Low levels of the Cornell potential for charmonium, bounded by tangent power laws

In the continuum in three dimensions, H = −0.625∇² + V(r), in GeV and GeV⁻¹, for two quarks of mass 1.6, with V(r) = −0.25/r + 0.2r. A level (n,ℓ) has n radial nodes and angular momentum ℓ. Bound (0,0), (0,1), (0,2), (1,1), (0,3), (1,2), (0,4), (1,3) and (3,0), with errors relative to each level's kinetic energy.

Bounds are rounded outwards (lower ones down, upper ones up). Errors and gaps come from the printed numbers.

Here V′ = 0.25/r² + 0.2 is positive, and V″ = −0.5/r³. If V is a convex function of h(r), each tangent c + a h lies below V and bounds every level from below, by min–max. Concavity gives upper bounds. Any contact radius t is valid. The tables round the best t, and give the tangent's a and c, the level in the potential a h, and the bound that results. Errors are measured from the middle of the node count's intervals, in the last table.

For h = −1/r, rV″ + 2V′ = 0.4 is positive, so V is convex in h. Then a = 0.25 + 0.2t² and c = 0.4t. The Coulomb levels give E ≥ c − 0.4a²/N², with N = n + ℓ + 1. This is best where t³V′ = 0.25t + 0.2t³ equals 1.25N².
level | N | t | a | c | level of a h | lower | error
(0,0) | 1 | 1.62 | 0.7749 | 0.6480 | −0.2402 | 0.407 | 43%
(0,1) | 2 | 2.8 | 1.818 | 1.1200 | −0.3305 | 0.789 | 29%
(0,2) | 3 | 3.7 | 2.988 | 1.4800 | −0.3968 | 1.083 | 21%
(1,1) | 3 | 3.7 | 2.988 | 1.4800 | −0.3968 | 1.083 | 55%
(0,3) | 4 | 4.6 | 4.482 | 1.8400 | −0.5022 | 1.337 | 17%
(1,2) | 4 | 4.6 | 4.482 | 1.8400 | −0.5022 | 1.337 | 44%
(0,4) | 5 | 5.3 | 5.868 | 2.1200 | −0.5509 | 1.569 | 13%
(1,3) | 5 | 5.3 | 5.868 | 2.1200 | −0.5509 | 1.569 | 37%
(3,0) | 4 | 4.6 | 4.482 | 1.8400 | −0.5022 | 1.337 | 84%

For h = r², rV″ − V′ = −0.75/r² − 0.2 is negative, so V is concave in h. Then a = 0.125/t³ + 0.1/t and c = 0.1t − 0.375/t. The oscillator gives E ≤ c + M√(0.625a), with M = 4n + 2ℓ + 3. This is best where t³V′ = 0.25t + 0.2t³ equals 0.3125M².
level | M | t | a | c | level of a h | upper | error
(0,0) | 3 | 2.2 | 0.05719 | 0.0495 | 0.5672 | 0.617 | 30%
(0,1) | 5 | 3.3 | 0.03378 | 0.2164 | 0.7265 | 0.943 | 14%
(0,2) | 7 | 4.1 | 0.02620 | 0.3185 | 0.8958 | 1.215 | 9.2%
(1,1) | 9 | 4.9 | 0.021471 | 0.4135 | 1.0426 | 1.457 | 20%
(0,3) | 9 | 4.9 | 0.021471 | 0.4135 | 1.0426 | 1.457 | 6.9%
(1,2) | 11 | 5.7 | 0.018219 | 0.50421 | 1.17380 | 1.679 | 16%
(0,4) | 11 | 5.7 | 0.018219 | 0.50421 | 1.17380 | 1.679 | 5.5%
(1,3) | 13 | 6.4 | 0.016102 | 0.5814 | 1.3041 | 1.886 | 13%
(3,0) | 15 | 7 | 0.014650 | 0.6464 | 1.4353 | 2.082 | 25%

For h = r, V″ = −0.5/r³ is negative, so V is concave in h. Then a = 0.25/t² + 0.2 and c = −0.5/t. By scaling, E ≤ c + 0.625ε(1.6a)^(2/3), where ε is a node-count bound for −∇² + r.
level | ε | t | a | c | level of a h | upper | error
(0,0) | 2.3382 | 2.1 | 0.25669 | −0.2381 | 0.8074 | 0.570 | 14%
(0,1) | 3.3613 | 3.1 | 0.226015 | −0.16129 | 1.06633 | 0.906 | 3.6%
(0,2) | 4.2482 | 4 | 0.215625 | −0.12500 | 1.30606 | 1.1811 | 1.4%
(1,1) | 4.8845 | 4.7 | 0.21132 | −0.1064 | 1.4816 | 1.376 | 3.8%
(0,3) | 5.051 | 4.8 | 0.2108507 | −0.104167 | 1.529868 | 1.4258 | 0.77%
(1,2) | 5.6298 | 5.4 | 0.20857 | −0.0926 | 1.6929 | 1.601 | 2.1%
(0,4) | 5.7945 | 5.6 | 0.207972 | −0.08929 | 1.73905 | 1.6498 | 0.46%
(1,3) | 6.3322 | 6.1 | 0.2067186 | −0.08197 | 1.89278 | 1.8109 | 1.2%
(3,0) | 6.7868 | 6.6 | 0.20574 | −0.0758 | 2.0223 | 1.947 | 4.8%

A validated node count gives the true levels. They are shown with the gap between the best bounds above, the uncertified kinetic energy and mean radius, and the local power 1 + rV″/V′ there:
level | E between | envelope gap | ⟨T⟩ | ⟨r⟩ | power
(0,0) | 0.5308 and 0.5309 | 57% | 0.286 | 2.04 | 0.54
(0,1) | 0.8929 and 0.8930 | 33% | 0.359 | 3.13 | 0.77
(0,2) | 1.17490 and 1.17491 | 22% | 0.437 | 4.03 | 0.86
(1,1) | 1.3567 and 1.3568 | 58% | 0.501 | 4.64 | 0.89
(0,3) | 1.42186 and 1.42187 | 17% | 0.511 | 4.83 | 0.90
(1,2) | 1.5889 and 1.5890 | 46% | 0.568 | 5.39 | 0.92
(0,4) | 1.64710 and 1.64711 | 14% | 0.581 | 5.57 | 0.92
(1,3) | 1.80303 and 1.80304 | 38% | 0.634 | 6.09 | 0.93
(3,0) | 1.9138 and 1.9139 | 89% | 0.686 | 6.50 | 0.94

Of the eight steps between these levels in order of energy, the envelopes prove (0,0) < (0,1) and (0,1) < (0,2). Convexity in −1/r itself (Baumgartner–Grosse–Martin) puts (1,1) above (0,2), (1,2) above (0,3) and (1,3) above (0,4), in fact by 0.18, 0.17 and 0.16. Concavity in r² puts (1,1) below (0,3) and (1,2) below (0,4), in fact by 0.065 and 0.058.